A Delsarte–Yudin test of the harmonic frame {0, 1, 2, 4, 6} modulo 8 as a ground state of 1/(r² + 1) on ℂP⁴

N = 8 pure states of a system with 5 levels act as classical particles. Unit vectors x and y have the distance r = √(1 − |⟨x,y⟩|²). The energy E sums 1/(r² + 1) over all 28 pairs, and E₀ is its minimum. The candidate is the states with amplitudes ω^(ja)/√5, where ω = exp(2πi/8), a runs over 0, 1, 2, 4, 6, and j = 0, …, 7.

Bounds are rounded outwards (lower ones down, upper ones up). Unlike other decimals, differences from a bound (also as percentages) use its printed value.

Among the a, the differences 1, 2, …, 4 modulo 8 occur 2, 4, 2, 4 times. So |Σ ω^(ja)|² = 1, 1, 1, 9 for j = 1, …, 4, and dividing by 25 gives the squared overlaps.

With t = |⟨x,y⟩|², a pair has f(t) = 1/(2 − t). The zonal polynomials of ℂP⁴ are P₁ = (5t − 1)/4, P₂ = (21t² − 12t + 1)/10, P₃ = (84t³ − 84t² + 21t − 1)/20, … Decimals are calculated from unrounded values, and then rounded.
t | partners n | f | P₁ | P₂ | P₃
1/25 | 6 | 25/49 | −1/5 | 173/3125 | −1129/78125
9/25 | 1 | 25/41 | 1/5 | −187/3125 | −1591/78125
So E/N = ½ Σ n f = 7375/4018. The candidate's structure factors S_k = 1 + Σ n P_k are S₁ = 0, S₂ = 3976/3125, S₃ = 13952/15625, so it's a 1-design. Any configuration's S_k are sums of squares, and for h = Σ c_k P_k,
2E/N = 8c₀ − h(1) + Σ n (f − h) + Σ_(k≥1) c_k S_k.
A bound needs h ≤ f and c₁, c₂, … ≥ 0.

Interpolating f at its own 1/25, 1/25, 9/25, 9/25 gives Newton coefficients 25/49, 625/2401, 15625/98441, 0.09678324, and h = 0.5606084 + 0.2784216 P₁ + 0.101392 P₂ + 0.02304363 P₃. It proves E₀/N ≥ 1.76070, and misses the candidate by (c₂S₂ + c₃S₃)/2 ≈ 0.0748.

With S₁ = 0 the 7 partners have the mean t = 3/35, so Jensen's inequality suggests a tangent there. At t = 3/35, f = 35/67 and f′ = 1225/4489, so the tangent is h = 2485/4489 + (980/4489) P₁. The slack f − h = (1225/4489)(t − 3/35)²/(2 − t) is nonnegative on [0, 1). Hence E₀/N ≥ (8c₀ − h(1))/2 = (8 × 2485/4489 − 3465/4489)/2, and
1.82835 ≤ E₀/N ≤ 1.83550.

These bounds differ by 0.00715, which is 5.6% of the 0.127 saved over random positions. Of the slack, 12.2% comes from t = 1/25 and 87.8% from t = 9/25. The candidate is not a ground state: numerical descent reaches a verified E/N ≤ 1.82852, which is below the candidate's E/N by 0.00697, or 97% of the gap. So 1.82835 ≤ E₀/N ≤ 1.82852.